Three-spin clusters in a Heisenberg magnet on a graph of nine sites and ten bonds

Site i has spin sᵢ and spin vector Sᵢ (ħ = 1). Enclose the lowest eigenvalue E₀ of
  (a) H = 2S₁·S₂ + S₁·S₃ + 2S₂·S₄ + 3S₃·S₄ + S₄·S₅ + 2S₅·S₆ + 3S₆·S₇ + 3S₆·S₈ + 3S₇·S₉ + 3S₈·S₉, with all spins 1/2
  (b) H = 3S₁·S₂ + 4S₁·S₃ + 3S₂·S₄ + 4S₃·S₄ + 2S₄·S₅ + 3S₅·S₆ + 4S₆·S₇ + 4S₆·S₈ + 2S₇·S₉ + 2S₈·S₉, with all spins 1/2

Bounds are rounded outwards (lower ones down, upper ones up). Percentages come from the rounded numbers as printed.

(a) Giving each term its own lowest eigenvalue, E₀ ≥ −69/4. On the doublets of three spins ½, the swaps 2Sᵢ·Sⱼ + ½ act as reflections in mirrors 60° apart. So a cluster with couplings u, v, w has the levels −(u + v + w)/4 ± R/2, with R² = u² + v² + w² − uv − uw − vw, and a quartet at (u + v + w)/4. Split H into these parts:
  2S₁·S₂ + (3/2)S₂·S₄ has R² = 4 + 9/4 − 3 = 13/4, minimum −7/8 − √13/4
  S₁·S₃ + (4/3)S₃·S₄ has R² = 1 + 16/9 − 4/3 = 13/9, minimum −7/12 − √13/6
  (1/2)S₂·S₄ + (2/3)S₃·S₄ has R² = 1/4 + 4/9 − 1/3 = 13/36, minimum −7/24 − √13/12
  S₃·S₄ + S₄·S₅ has R² = 1 + 1 − 1 = 1, minimum −1
  S₅·S₆ + S₆·S₇ has R² = 1, minimum −1
  S₅·S₆ + S₆·S₈ has R² = 1, minimum −1
  2S₆·S₇ + 2S₇·S₉ has R² = 4 + 4 − 4 = 4, minimum −2
  2S₆·S₈ + 2S₈·S₉ has R² = 4, minimum −2
  S₇·S₉ + S₈·S₉ has R² = 1, minimum −1
The shared terms add up: 3/2 + 1/2 = 2 for S₂·S₄; 4/3 + 2/3 + 1 = 3 for S₃·S₄; 1 + 1 = 2 for S₅·S₆; 1 + 2 = 3 for S₆·S₇, S₆·S₈; 2 + 1 = 3 for S₇·S₉, S₈·S₉. So E₀ ≥ −39/4 − √13/2 ≥ −11.5528.

For an upper bound, take 2a + 2b + c + d, where a = (1,2)(3,4)(6,7)(8,9), b = (1,2)(3,4)(6,8)(7,9), c = (1,3)(2,4)(6,7)(8,9), d = (1,3)(2,4)(6,8)(7,9) are products of singlets (↑↓ − ↓↑)/√2, with the free spin up. Between two of them, Sᵢ·Sⱼ is −3/4 or 3/4 times the overlap if their bonds link i to j in an odd or even number of steps, and otherwise 0. So
  ⟨a|H|a⟩ = (3/4)(−2 − 3 − 3 − 3) = −33/4
  ⟨a|b⟩ = 1/2, ⟨a|H|b⟩ = (3/8)(−2 − 3 − 3 − 3 − 3 − 3) = −51/8
  ⟨a|c⟩ = 1/2, ⟨a|H|c⟩ = (3/8)(−2 − 1 − 2 − 3 − 3 − 3) = −21/4
  ⟨a|d⟩ = 1/4, ⟨a|H|d⟩ = (3/16)(−2 − 1 − 2 − 3 − 3 − 3 − 3 − 3) = −15/4
  ⟨b|H|b⟩ = (3/4)(−2 − 3 − 3 − 3) = −33/4
  ⟨b|c⟩ = 1/4, ⟨b|H|c⟩ = (3/16)(−2 − 1 − 2 − 3 − 3 − 3 − 3 − 3) = −15/4
  ⟨b|d⟩ = 1/2, ⟨b|H|d⟩ = (3/8)(−2 − 1 − 2 − 3 − 3 − 3) = −21/4
  ⟨c|H|c⟩ = (3/4)(−1 − 2 − 3 − 3) = −27/4
  ⟨c|d⟩ = 1/2, ⟨c|H|d⟩ = (3/8)(−1 − 2 − 3 − 3 − 3 − 3) = −45/8
  ⟨d|H|d⟩ = (3/4)(−1 − 2 − 3 − 3) = −27/4
and ⟨H⟩ = [4·(−33/4) + 8·(−51/8) + 4·(−21/4) + 4·(−15/4) + 4·(−33/4) + 4·(−15/4) + 4·(−21/4) − 27/4 + 2·(−45/8) − 27/4]/[4 + 8·(1/2) + 4·(1/2) + 4·(1/4) + 4 + 4·(1/4) + 4·(1/2) + 1 + 2·(1/2) + 1] = −285/28 ≤ −10.1785.

Hence −11.5528 ≤ E₀ ≤ −10.1785, a gap of 14% of the trial energy's depth below the spectrum's mean (at 0). Numerically (uncertified) E₀ ≈ −10.4997, so the lower bound has 77% of the slack.

(b) Term by term, E₀ ≥ −93/4. Split H into these parts:
  S₁·S₂ + S₁·S₃ has R² = 1, minimum −1
  2S₁·S₂ + 2S₂·S₄ has R² = 4, minimum −2
  3S₁·S₃ + 3S₃·S₄ has R² = 9 + 9 − 9 = 9, minimum −3
  S₂·S₄ + S₄·S₅ has R² = 1, minimum −1
  S₃·S₄ + S₄·S₅ has R² = 1, minimum −1
  (3/2)S₅·S₆ + (3/2)S₆·S₇ has R² = 9/4 + 9/4 − 9/4 = 9/4, minimum −3/2
  (3/2)S₅·S₆ + (3/2)S₆·S₈ has R² = 9/4, minimum −3/2
  (1/2)S₆·S₇ + (1/2)S₆·S₈ has R² = 1/4 + 1/4 − 1/4 = 1/4, minimum −1/2
  2S₆·S₇ + 2S₇·S₉ has R² = 4, minimum −2
  2S₆·S₈ + 2S₈·S₉ has R² = 4, minimum −2
Here 1 + 2 = 3 for S₁·S₂; 1 + 3 = 4 for S₁·S₃; 2 + 1 = 3 for S₂·S₄; 3 + 1 = 4 for S₃·S₄; 1 + 1 = 2 for S₄·S₅; 3/2 + 3/2 = 3 for S₅·S₆; 3/2 + 1/2 + 2 = 4 for S₆·S₇, S₆·S₈. So E₀ ≥ −31/2 = −15.5.

For an upper bound, take the state with
  S₁ + S₄ (spin 1) and S₂ + S₃ (spin 1) coupled to spin 0, with scalar product −2
  S₅ + S₇ + S₈ (spin 3/2) and S₆ + S₉ (spin 1) coupled to spin 1/2 up, with scalar product −5/2 and ⟨S₅ᶻ⟩ = ⟨S₇ᶻ⟩ = ⟨S₈ᶻ⟩ = 5/18, ⟨S₆ᶻ⟩ = ⟨S₉ᶻ⟩ = −1/6
In a group of sites at its largest spin p, Sᵢ acts as sᵢ/p times the group's spin, and an inner bond gives sᵢsⱼ. The moments follow from a rule: if spins p and q are coupled to total spin S with Sᶻ = S, the first has the mean z component [S(S+1) + p(p+1) − q(q+1)]/(2S + 2). A bond between separate factors of the state gives ⟨Sᵢᶻ⟩⟨Sⱼᶻ⟩. This gives ⟨H⟩ = 3·(−1/2) + 4·(−1/2) + 3·(−1/2) + 4·(−1/2) + 3·(−5/12) + 4·(−5/12) + 4·(−5/12) + 2·(−5/12) + 2·(−5/12) = −53/4 = −13.25.

Hence −15.5 ≤ E₀ ≤ −13.25, a gap of 17% of the trial energy's depth below the spectrum's mean (at 0). Numerically E₀ ≈ −13.6559, so the lower bound has 82% of the slack.